Finite-size gap criteria for a 4-state chain with a matrix-product ground state

On an infinite chain with the states |0⟩, |1⟩, |2⟩, |3⟩, Ω has amplitudes ⋯A(s₁)A(s₂)⋯, where
A(0) = [[2,1], [−1,0]]
A(1) = [[1,1], [1,2]]
A(2) = [[1,−1], [−2,−1]]
A(3) = [[1,1], [0,0]]
In H = Σhᵢ, each h projects 2 adjacent sites on the kernel of their density matrix in Ω. Bound the bulk gap Δ.

All bounds are rounded outwards (lower ones down, upper ones up).

The entries of A(s₁)A(s₂) give the 2-site states that occur in Ω:
(1,1): 3|00⟩ + 3|01⟩ + 2|03⟩ + |10⟩ + 2|11⟩ − |12⟩ + |13⟩ + 3|20⟩ + 3|22⟩ + |23⟩ + |30⟩ + 2|31⟩ − |32⟩ + |33⟩
(1,2): 2|00⟩ + 4|01⟩ − 3|02⟩ + 2|03⟩ + |10⟩ + 3|11⟩ − 2|12⟩ + |13⟩ + |20⟩ − |21⟩ + |23⟩ + |30⟩ + 3|31⟩ − 2|32⟩ + |33⟩
(2,1): −2|00⟩ − |01⟩ − |02⟩ − |03⟩ + 3|11⟩ − 3|12⟩ + |13⟩ − 3|20⟩ − 3|21⟩ − 2|23⟩
(2,2): −|00⟩ − |01⟩ + |02⟩ − |03⟩ + |10⟩ + 5|11⟩ − 3|12⟩ + |13⟩ − 2|20⟩ − 4|21⟩ + 3|22⟩ − 2|23⟩
They span 4 of 16 dimensions. Products of length 1 span all 2×2 matrices and 2 sites have exactly 4 zero-energy states. So on any longer stretch those differ only by their end indices, and Ω is the infinite chain's only one. The range of h is the orthogonal complement, spanned by these vectors:
|30⟩ − |33⟩
|01⟩ − |03⟩ + |32⟩
|03⟩ − |13⟩ − |23⟩
|30⟩ − |31⟩ − |32⟩
|00⟩ + |03⟩ − |20⟩ − |31⟩
|10⟩ − |11⟩ − |21⟩ + |30⟩
|12⟩ + |13⟩ − |23⟩ − |32⟩
|00⟩ − |01⟩ − |02⟩ + |10⟩ + |32⟩
|00⟩ + |02⟩ − |12⟩ − |22⟩ − |30⟩
|01⟩ + |13⟩ − |30⟩ − |31⟩ − |33⟩
|02⟩ + |11⟩ + |13⟩ + |21⟩ − |22⟩
|03⟩ − |10⟩ − |21⟩ + |23⟩ − |31⟩

H² is H plus anticommutators, and only those of overlapping terms can be negative. Projectors obey {h₁,h₂} ≥ −c(h₁ + h₂), where c² is the largest eigenvalue x < 1 of h₁h₂. Its distinct blocks with such an x above 0:
On the 64 states connected to |000⟩ h₁ and h₂ have ranks 48 and 48; x = 0.740
So c ≤ 0.861: H² ≥ (1 − 2c)H has coefficient −0.722 and fails.

Finite-size criteria. Let εₘ be the least nonzero level of m consecutive terms. Here ε₄ ≥ 0.0391, so for weights wⱼ the translates of (Σwⱼhⱼ)² sum to at least ε₄(Σwⱼ)²H/4, by Cauchy–Schwarz. That sum counts the products of terms n apart with weight qₙ = Σwⱼwⱼ₊ₙ. Compared with q₁H², it lacks only products of commuting terms, which are ≥ 0, and h² = h bounds its excess.
Knabe's flat weights: w = (1, 1, 1, 1), q = (4, 3, 2, 1), so 3H² + H ≥ (4²/4)·0.0391H, which is empty unless ε₄ > 1/4.
Gosset and Mozgunov's j(m + 1 − j): w = (2, 3, 3, 2), q = (26, 21, 12, 4), so 21H² + 5H ≥ (10²/4)·0.0391H, which is empty unless ε₄ > 1/5.

The transfer map E(X) = ΣA(s)XA(s)ᵀ is [[7,3,3,4], [−3,1,2,3], [−3,2,1,3], [6,4,4,5]] on X₁₁,X₁₂,X₂₁,X₂₂. From (x + 1)(x − 11)(x² − 4x − 3) = 0 its top eigenvalue is λ = 11, with left eigenvector L = [[12,17], [17,25]] and right R = diag(1, 1). The next in modulus is 4.65, so the correlation length is 1.16.

One site has density matrix [[17,62,−40,19], [62,251,−168,75], [−40,−168,115,−51], [19,75,−51,24]]/407. A single mode Σₓe^(ikx)(Oₓ − ⟨O⟩)Ω is orthogonal to Ω, so Δ is at most its energy f/S, where f and S are the Fourier sums over all x of ⟨O₀†HOₓ⟩ and of the connected Cₓ = ⟨O₀†Oₓ⟩. Cₓ and S come from unrounded values. The 9 best distinct bounds from the |s⟩⟨t|, with k the best multiple of π/2 or π/3 for each O:
O | ⟨O⟩ | C₀, C₁, C₂ | f | k | S | Δ ≤
|0⟩⟨0| | 17/407 | 0.0400, 4/15059, 0.000509 | 0.0530 + 0.000576 cos k | 0 | 0.0422 | 1.27
|0⟩⟨1| | 62/407 | 0.594, −0.00243, 0.000166 | 0.787 + 0.0194 cos k | π | 0.599 | 1.29
|0⟩⟨2| | −40/407 | 0.273, 0.00307, 0.000108 | 0.357 + 0.0162 cos k | π | 0.267 | 1.28
|0⟩⟨3| | 19/407 | 0.0568, 0.000948, −0.000311 | 0.0740 + 0.00565 cos k | π | 0.0544 | 1.26
|1⟩⟨0| | 62/407 | 0.0186, −0.00243, 0.000166 | 0.0281 − 0.00327 cos k | π | 0.0237 | 1.33
|1⟩⟨2| | −168/407 | 0.112, 0.00540, 0.00126 | 0.1663 + 0.007520 cos k | 0 | 0.1277 | 1.37
|2⟩⟨0| | −40/407 | 0.0321, 0.00307, 0.000108 | 0.0446 + 0.00274 cos k | 0 | 0.0390 | 1.22
|2⟩⟨3| | −51/407 | 0.0433, −0.000960, 0.000258 | 0.0623 − 0.000643 cos k | π | 0.0457 | 1.38
|3⟩⟨1| | 75/407 | 0.583, −0.00157, 0.000238 | 0.863 + 0.0485 cos k | π | 0.586 | 1.39
Optimizing a plane wave of one tensor B that replaces the A's on 1, 2, 3, 4 sites (12, 48, 192, 768 parameters, 4 s) gives Δ ≤ 0.109, 0.0989, 0.0937, 0.0905 at k = 0.

The lower bounds from each length follow, but no length makes a finite-size criterion positive. A semidefinite program also looks for a γ for which H² − γH splits into positive m-term pieces and positive distant products, so Δ ≥ γ.
m | largest matrix | εₘ ≥ | unknowns in the program | γ | seconds
2 | 64 | 0.1397 | 78 | fails (≈ −0.033) | 0.06
3 | 256 | 0.0763 | 1830 | fails (≈ −0.0067) | 5
4 | 1024 | 0.0391 | – | not run | 1

So Δ ≤ 0.0905, and none of these lower bounds is positive.

Multiplying A(1) by t and rebuilding h gives these brackets, from γ on 3 terms and B on 3 sites:
t | correlation length | Δ
1/3 | 5.94 | 0.00656 to 0.00767
1/2 | 3.61 | 0.00408 to 0.0182
1 | 1.16 | 0 to 0.0937
2 | 0.473 | 0.0281 to 0.164
3 | 0.447 | 0.0302 to 0.143